Moment hierarchy for the transverse-field Ising antiferromagnet on the triangle-decorated honeycomb lattice, J = (1, 1), h = 1.5

Spins 1/2 with Pauli matrices X, Y, Z sit on the infinite honeycomb lattice with an extra site joined to both ends of every bond. Its 2D cell has five sites (A1, A2, B1 to B3), and A2(−1,0) is A2 shifted by (−1,0) cells. Each cell's nine bonds form two symmetry classes:
class 1, J₁ = 1: A1–A2, A1–A2(−1,0), A1–A2(0,−1) (original bonds, making a connected net)
class 2, J₂ = 1: A1–B1(0,−1), A1–B2, A1–B3(−1,0), A2–B1, A2–B2, A2–B3 (making a connected net)
H = Σ J ZᵢZⱼ − h Σ Xᵢ counts each bond once, with h = 1.5. Bound the ground-state energy per site, e.

Bounds and proved ranges are rounded outwards (lower ends down, upper ends up), and a tiny safety margin can shift even round values. Gaps and percentages come from the printed numbers.

Let z₁, z₂ be the means of ⟨ZZ⟩ over each class and x(A), x(B) those of ⟨X⟩ over each letter's sites. Then e = 0.6 z₁ + 1.2 z₂ − 0.6 x(A) − 0.9 x(B). Squares give a first bound. Products are symmetrized, so that anticommuting strings cancel, and a string outside H is bounded by ±1.
Call A1 site 0 and A2, A2(−1,0), A2(0,−1), B2, B1(0,−1), B3(−1,0) sites 1 to 6, with T₁ = Z₀Z₁+Z₀Z₂+Z₀Z₃, T₂ = Z₀Z₄+Z₀Z₅+Z₀Z₆ and T₃ = X₀. For V = −1.12 − 0.16 T₁ − 0.02 T₂ + T₃,
  0 ≤ V² = 1.2544 + 0.3584 T₁ + 0.0448 T₂ − 2.24 T₃ + 0.0256 T₁² + 0.0064 T₁T₂ − 0.32 T₁T₃ + 0.0004 T₂² − 0.04 T₂T₃ + T₃².
On average T₁ = 3z₁, T₂ = 3z₂, T₃ = x(A), T₁² ≤ 9, T₁T₂ ≤ 6 + 3z₂, T₁T₃ = 0, T₂² ≤ 9, T₂T₃ = 0 and T₃² = 1, so 1.0752 z₁ + 0.1536 z₂ − 2.24 x(A) ≥ −2.5268.
Call B1 site 0 and A2, A1(0,1) sites 1 to 2, with T₁ = Z₀Z₁+Z₀Z₂ and T₂ = X₀. For V = −1.21 − 0.65 T₁ + T₂,
  0 ≤ V² = 1.4641 + 1.573 T₁ − 2.42 T₂ + 0.4225 T₁² − 1.3 T₁T₂ + T₂².
On average T₁ = 2z₂, T₂ = x(B), T₁² = 2 + 2z₁, T₁T₂ = 0 and T₂² = 1, so 0.845 z₁ + 3.146 z₂ − 2.42 x(B) ≥ −3.3091.
Multiplying by 15/56 and 0.3684 and adding gives e ≥ −1.8959 + R, with the remainder R = 0.00071 z₁ − 0.00013 z₂ − 0.00848 x(B) (rounded away from zero). Since z₁ ≥ −1, z₂ ≤ 1 and x(B) ≤ 1, R ≥ −0.00932. So e ≥ −1.9053.

Any state bounds e from above. These repeat a unit along the given cell vectors, perhaps with commuting or disjoint gates on top, so that interval arithmetic can evaluate them on the infinite lattice.
optimized unit | repeated by | e ≤
five unentangled spins | (1,0) (0,1) | −1.65 + 10⁻⁶
five spins with 9 commuting gates exp(−iθSᶻSᶻ), one a bond, in local axes | (1,0) (0,1) | −1.7037
one 15-site cluster | (1,1) (1,−2) | −1.6975
one 15-site cluster joined by three 4-site gates | (1,1) (1,−2) | −1.7220

The matrix ⟨P†Q⟩ over any list of operators is positive semidefinite in every state. A ground state averaged over symmetries keeps its energy, so entries can be equated under translations and 12 point operations, and many vanish or coincide by spin symmetries and time reversal. Optimizing over the remaining entries, or moments, is a semidefinite program, whose dual certificate is verified in interval arithmetic. Lists are centred on A1 and B1, with 1 included, and reach is the sum of an operator's sites' distances from the centre, in bonds. For example, with A1, A2, B2, A2(−1,0) as sites 0 to 3, the matrix's real part includes
P \ Q | Z₀ | Z₁ | Z₂ | Z₃ | iY₀
Z₀ | 1 | z₁ | z₂ | z₁ | x(A)
Z₁ | z₁ | 1 | z₂ | ⟨Z₁Z₃⟩ | 0
Z₂ | z₂ | z₂ | 1 | ⟨Z₂Z₃⟩ | 0
Z₃ | z₁ | ⟨Z₁Z₃⟩ | ⟨Z₂Z₃⟩ | 1 | 0
iY₀ | x(A) | 0 | 0 | 0 | 1

rung | operators added (how many at each centre) | moments | e ≥ | relative gap to −1.7220 | uncertified z₁, z₂, x(A), x(B) | seconds
1 | X, Y, Z to reach 1 (21+9); H's own bond strings to reach 1 (6+2) | 23 | −1.7826 | 3.5% | −0.51, −0.17, 0.71, 0.94 | <0.1
2 | X, Y, Z to reach 2 (57+33); H's own bond strings to reach 4 (27+15) | 133 | −1.7651 | 2.5% | −0.47, −0.19, 0.70, 0.93 | <0.1
3 | other Pauli strings on bonds to reach 2 (72+24) | 323 | −1.7358 | 0.80% | −0.38, −0.16, 0.76, 0.95 | 0.2
4 | products of spins two steps apart to reach 2 (216+72) | 1208 | −1.7331 | 0.64% | −0.35, −0.17, 0.77, 0.95 | 2
5 | X, Y, Z to reach 5 (309+249); H's own bond strings to reach 5 (51+31); other Pauli strings on bonds to reach 3 (168+88) | 4447 | −1.7285 | 0.38% | −0.31, −0.18, 0.79, 0.94 | 31
Three-spin products live on connected triples.

Starting from rung 4's −1.7331, each group of operators is either dropped or extended by one shell, and the extensions' gains were used to choose rung 5:
operators | e ≥ if dropped | next reach (how many) | moments | e ≥ if extended
X, Y, Z | −1.7343 | 3 (120+81) | 1753 | −1.7302
H's own bond strings | −1.7342 | 5 (51+31) | 1486 | −1.7331
other Pauli strings on bonds | −1.7397 | 3 (168+88) | 1967 | −1.7321
products of spins two steps apart | −1.7358 | 3 (324+144) | 2142 | −1.7330
three-spin products | absent | 2 (405+27) | 1618 | −1.7327
Dropping other Pauli strings on bonds costs most, 0.0066 or 59% of that rung's gap. Of the extensions that were run, that of X, Y, Z gains most, 0.0029 or 26% of that rung's gap.

Rung 5 raises the −1.9053 worked out above to −1.7285, with a separate certificate that isn't printed. So −1.7285 ≤ e ≤ −1.7220, which is 0.0720 to 0.0785 below the unentangled state's −1.65. Diagonalizing 15 sites with periods (1,1) (1,−2) gives an uncertified −1.7352, which the lower bound rules out for the infinite lattice. Minimizing and maximizing a mean under rung 4 and e ≤ −1.7220 bounds it too.
symmetry-averaged mean | rung 5, uncertified | best trial state | proved range
z₁ | −0.309 | −0.255 | −0.573 to −0.159
z₂ | −0.184 | −0.199 | −0.252 to −0.092
x(A) | 0.786 | 0.808 | not run
x(B) | 0.945 | 0.940 | 0.903 to 0.982
ZZ on A1–B1 (2 steps) | 0.051 | not run | −0.025 to 0.114
ZZ on A1–A1(1,0) (2 steps) | 0.179 | not run | −0.007 to 0.533
ZZ on A1–B1(1,−1) (3 steps) | −0.008 | not run | −0.119 to 0.098
ZZ on A1–A2(1,−1) (3 steps) | −0.160 | not run | not run
ZZ on A1–B1(−1,1) (4 steps) | 0.010 | not run | not run

At other values of h, rung 4 and a state with commuting gates, its repeating unit and angles chosen afresh for each row, give these bounds, beside the rung's uncertified means:
h | e ≥ | e ≤ | relative gap | z₁ | z₂ | x(A) | x(B) | ZZ on A1–B1
0 | −0.6001 | −0.5999 | 0.033% | −0.31 | −0.35 | 0.00 | 0.00 | 0.11
0.5 | −0.9332 | −0.9234 | 1.1% | −0.79 | −0.09 | 0.35 | 0.95 | 0.01
1 | −1.3119 | −1.2910 | 1.6% | −0.57 | −0.14 | 0.59 | 0.94 | 0.02
2 | −2.1845 | −2.1662 | 0.84% | −0.24 | −0.16 | 0.86 | 0.96 | 0.03
2.5 | −2.6527 | −2.6413 | 0.43% | −0.18 | −0.15 | 0.91 | 0.97 | 0.03
3.5 | −3.6137 | −3.6084 | 0.15% | −0.13 | −0.12 | 0.95 | 0.98 | 0.02